Partition function of an Ising antiferromagnet on a 3×4 square grid

Spins σ = ±1 on sites a to l have H = −ΣJσσ′ over 17 bonds.
J = −1: ab, ae, bc, bf, cd, cg, dh, ef, ei, fg, fj, gh, gk, hl, ij, jk, kl
Bound ln Z at kT = 2.

Bounds are rounded outwards (lower ones down, upper ones up), and the gaps between them come from the printed numbers.

As a trial state, keep only the tree ae, bf, cd, cg, ef, fg, fj, gh, gk, hl, ij. Correlations multiply along it, with t = tanh(1/2) = 0.4621, so the other bonds' J⟨σσ⟩ are: ab via ef, t³; bc via fg, t³; dh via cg, t³; ei via fj, t³; jk via fg, t³; kl via gh, t³. Gibbs–Bogoliubov adds (6t³)/T to 12 ln 2 + 11 ln cosh(1/2), so ln Z ≥ 9.935. Retuning the tree's correlations gives 10.271, with fg moving most, to −0.81.

If a random tree contains each bond with probability ρ, then H is the mean of tree models with couplings J/ρ, and convexity bounds ln Z from above. With the two trees
ab, ae, bf, cd, dh, ei, fg, gk, hl, ij, kl
ae, bc, cd, cg, ef, fg, fj, gh, ij, jk, kl
equally likely, ln Z ≤ 12 ln 2 + 6 ln cosh(1) + 5 ln cosh(1/2) ≤ 11.522. Over all 2,415 spanning trees, ρ is the effective resistance: 13/23 on fg; about 0.57 on bf, cg, fj, gk; 67/115 on ef, gh; 109/161 on bc, jk; about 0.71 on ab, ae, cd, dh, ei, hl, ij, kl. The unrounded values give 11.338.

Any n sites can hold Σρ ≤ n − 1, and within that limit the best ρ evens out |J|/ρ. The densest part is the whole graph, with Σ|J| = 17 for eleven tree bonds. So ln Z ≤ 12 ln 2 + 11 ln cosh(17/22) ≤ 11.320, whatever the signs.

Splitting Z by the relative signs of some spins merges them into one, which feels the sum of their fields. Each line bounds one branch's ln Z with its own best ρ, after any constant ΣJσσ′/T among the merged spins.
b = g: field −a − 2c − 2f − h − k; 11 ln 2 + 2 ln cosh(1) + 8 ln cosh(13/16) ≤ 10.885
b = −g: field −a + h + k; 11 ln 2 + 8 ln cosh(11/16) + 2 ln cosh(1/2) ≤ 9.623
b = g = l: field −a − 2c − 2f − 2h − 2k; 10 ln 2 + 6 ln cosh(1) + 3 ln cosh(5/6) ≤ 10.47374
b = g = −l: field −a − 2c − 2f; 10 ln 2 + 2 ln cosh(1) + 4 ln cosh(3/4) + 3 ln cosh(1/2) ≤ 9.19245
b = −g = l: field −a; 10 ln 2 + 3 ln cosh(2/3) + 5 ln cosh(1/2) ≤ 8.15450
b = −g = −l: field −a + 2h + 2k; 10 ln 2 + 2 ln cosh(1) + 5 ln cosh(7/10) + 2 ln cosh(1/2) ≤ 9.17562
b = g = l = e: field −2a − 2c − 3f − 2h − i − 2k; 9 ln 2 + ln cosh(3/2) + 7 ln cosh(1) ≤ 10.1303
b = g = l = −e: field −2c − f − 2h + i − 2k; 9 ln 2 + 4 ln cosh(1) + 3 ln cosh(5/6) ≤ 8.9131
b = g = −l = e: field −2a − 2c − 3f − i; 9 ln 2 + ln cosh(3/2) + 2 ln cosh(1) + 2 ln cosh(3/4) + 3 ln cosh(1/2) ≤ 8.8383
b = g = −l = −e: field −2c − f + i; 9 ln 2 + ln cosh(1) + 3 ln cosh(2/3) + 3 ln cosh(1/2) ≤ 7.6549
b = −g = l = e: field −2a − f − i; 9 ln 2 + ln cosh(1) + 3 ln cosh(2/3) + 3 ln cosh(1/2) ≤ 7.6549
b = −g = l = −e: field f + i; 9 ln 2 + 3 ln cosh(2/3) + 3 ln cosh(1/2) ≤ 7.2212
b = −g = −l = e: field −2a − f + 2h − i + 2k; 9 ln 2 + 3 ln cosh(1) + 3 ln cosh(5/6) + 2 ln cosh(1/2) ≤ 8.7195
b = −g = −l = −e: field f + 2h + i + 2k; 9 ln 2 + 2 ln cosh(1) + 3 ln cosh(5/6) + 2 ln cosh(1/2) ≤ 8.2857
The table sums Z over these branches and those of further splits, giving each its own retuned tree for the lower bound. The spins are picked greedily for the upper bound, in an untimed search. Gaps are relative to ln Z − 12 ln 2, which by enumeration is 2.374.
spins merged | ln Z ≥ | ln Z ≤ | gap | time
bg | 10.389 | 11.135 | 31% | 0.09 s
bgl | 10.501 | 10.974 | 20% | 0.1 s
bgle | 10.585 | 10.917 | 14% | 0.2 s
bglej | 10.665 | 10.737 | 3.0% | 0.1 s
bglejd | 10.691 | 10.692 | 0.042% | 0.06 s

Of six rings of 4 bonds, none is frustrated. Enumeration gives the levels −17 (×2), −13 (×8), −11 (×34), −9 (×64), … and ln Z = 10.692. Bethe's choice ρ = 1 gives 10.360, which the bounds already show to be too low. At other temperatures, without branching, ln Z is bounded as follows.
T | tree ≥ | exact | reweighted ≤
8 | 8.40 | 8.45 | 8.53
4 | 8.68 | 8.87 | 9.12
1 | 17.78 | 17.82 | 18.19
1/2 | 34.69 | 34.69 | 34.72